Closed-form bounds for a C₂₄H₁₈ hydrocarbon with four hexagons in the Hubbard model

The molecule is C₂₄H₁₈, with the SMILES C=CC(=Cc1ccc2ccc3ccccc3c2c1)c1ccccc1. Its 24 carbons, numbered in that order, have one π orbital each, and the 27 bonds are 1–2–…–18, 19–20–21–22–23–24, 3–19, 5–18, 8–17, 11–16 and 19–24. The Hamiltonian is H = −t Σ hᵢⱼ + U Σ nᵢ↑nᵢ↓, where hᵢⱼ = Σσ (c†ᵢσ cⱼσ + h.c.) hops along a bond. Here t = 1 and U = 3, so energies are in units of t.

We bracket E₀, the lowest energy of this finite lattice model with 24 π electrons, from the bond graph and its spectrum. Working figures are rounded, while bounds come from interval arithmetic.

Bounds are rounded outwards (lower ones down, upper ones up), and working figures to the nearest. Gaps and percentages come from the printed bounds, and a percentage after “at least” is rounded down.

The graph is bipartite, with the 12 atoms 1, 3, 5, 7, 9, 11, 13, 15, 17, 20, 22 and 24 on one sublattice and 12 on the other, so by Lieb's theorem the ground state has spin 0. Its adjacency matrix A has no zero eigenvalues, and the eigenvalues are ±x, where y = x² solves y¹² − 27y¹¹ + 314y¹⁰ − … + 100 = 0. So x = 2.4584, 2.2517, 2.0076, 1.7403, 1.5250, 1.3291, 1.2135, 1 (twice), 0.7709, 0.7257 and 0.3758. Dropping the repulsion gives E₀ ≥ −2Σx ≥ −32.796.

At half filling the repulsion equals 1.5Σ(nᵢ − 1)². Give each atom all of its repulsion and half of each hop. Its d neighbours act as one orbital with hopping √d/2, so that star's lowest energy is 0.75 − √(0.5625 + d). With one of degree 1, 16 of degree 2 and seven of degree 3, E₀ ≥ −0.5000 − 16×0.8508 − 7×1.1375 = −22.0753.

Langer and Mattis's bound splits H − 18 by spin, into two copies of Tσ + 0.75Σsᵢ(nᵢσ − ½), where Tσ is one spin's hopping and sᵢ = 2nᵢ,−σ − 1 = ±1 is conserved. With s the diagonal matrix of those signs, each is at least −½tr√(A² + 0.5625 − 0.75(As + sA)). Changing sign on one sublattice reverses only the last term, so by concavity it can be dropped:
E₀ ≥ 18 − tr√(A² + 0.5625) ≈ 18 − 2(2.5703 + 2.3733 + 2.1431 + 1.8950 + 1.6994 + 1.5261 + 1.4266 + 2×1.2500 + 1.0755 + 1.0436 + 0.8389) = −20.1836, and the certified bound is E₀ ≥ −20.184.

For upper bounds, let the two spins fill the negative levels of −A with opposite staggered potentials ±Δ. At Δ = 0.9, with ω = √(x² + Δ²), each eigenvalue ±x contributes −x²/ω to the hopping energy and Δ/ω to the total staggered moment.

x | eigenvalues | ω | x²/ω | Δ/ω
2.4584 | 2 | 2.6180 | 2.3085 | 0.3438
2.2517 | 2 | 2.4249 | 2.0909 | 0.3711
2.0076 | 2 | 2.2001 | 1.8319 | 0.4091
1.7403 | 2 | 1.9592 | 1.5459 | 0.4594
1.5250 | 2 | 1.7708 | 1.3133 | 0.5082
1.3291 | 2 | 1.6052 | 1.1005 | 0.5607
1.2135 | 2 | 1.5108 | 0.9747 | 0.5957
1.0000 | 4 | 1.3454 | 0.7433 | 0.6689
0.7709 | 2 | 1.1850 | 0.5015 | 0.7595
0.7257 | 2 | 1.1561 | 0.4555 | 0.7785
0.3758 | 2 | 0.9753 | 0.1448 | 0.9228

The hopping energy is −27.5082, and the moment per atom is m = 0.58722. Each atom's double occupancy is (1 − mᵢ²)/4, and uneven moments only lower the total, so this spin-density wave's repulsion is at most 18(1 − m²) ≈ 11.7931, and E₀ ≤ −15.715. A self-consistent unrestricted determinant reaches −15.779, with |n↑ − n↓| = 0.77 (1), 0.66 (4), 0.62 (2, 18), 0.60 (10), 0.59 (6, 7, 9, 12), 0.58 (15, 20, 24), 0.57 (14, 22), 0.56 (13, 21, 23), 0.53 (3), 0.48 (5, 17, 19), 0.47 (8, 16) and 0.46 (11) on the atoms in brackets.

The free determinant Φ can also be mixed with Σ(nᵢ↑ − ½)(nᵢ↓ − ½)Φ. Φ's bond orders pᵢⱼ = (sign A)ᵢⱼ run from 0.391 on 3–19 to 0.889 on 1–2. Before rounding, they have Σp⁴ = 4.533 over all pairs and Σp³ = 6.647 over bonds. By Wick's theorem the new state has norm² v = (24 + 2×4.533)/16 = 2.067, and lies (32.796 + 2×6.647)/(4v) = 5.575 above Φ. This two-state mixture has about −14.796 + 2.7875 − √(2.7875² + 9v), and gives E₀ ≤ −17.143.

A product of singlets puts the six-electron ground state on the hexagons {5, 6, 7, 8, 17, 18}, {11, 12, 13, 14, 15, 16} and {19, 20, 21, 22, 23, 24} (at most −4.4333 each) and the two-electron one on 1–2, 3–4 and 9–10 (1.5 − √6.25 = −1.0000 each). The other six bonds average to zero, so E₀ ≤ −16.299.

With the two-state mixture, −20.184 ≤ E₀ ≤ −17.143, a gap of 18% of that state's binding energy from separate atoms. A matrix-product state of bond dimension 200 reaches −18.477, so at least 43% of that gap is on the upper side. Redoing the closed-form constructions at other U, with Δ retuned (to 0, the free determinant, for U ≤ 2), gives:

U | E₀ ≥ | ≤ spin-density wave | ≤ two-state mixture | ≤ product of singlets | gap to the best of these
0.5 | −29.974 | −29.795 | −29.887 | −27.122 | 0.29%
1 | −27.492 | −26.795 | −27.144 | −24.487 | 1.3%
2 | −23.388 | −20.795 | −22.012 | −19.936 | 6.3%
4 | −17.645 | −12.432 | −12.398 | −13.491 | 31%
8 | −11.400 | −6.599 | 6.159 | −7.560 | 51%
16 | −6.404 | −3.355 | 42.823 | −3.919 | 63%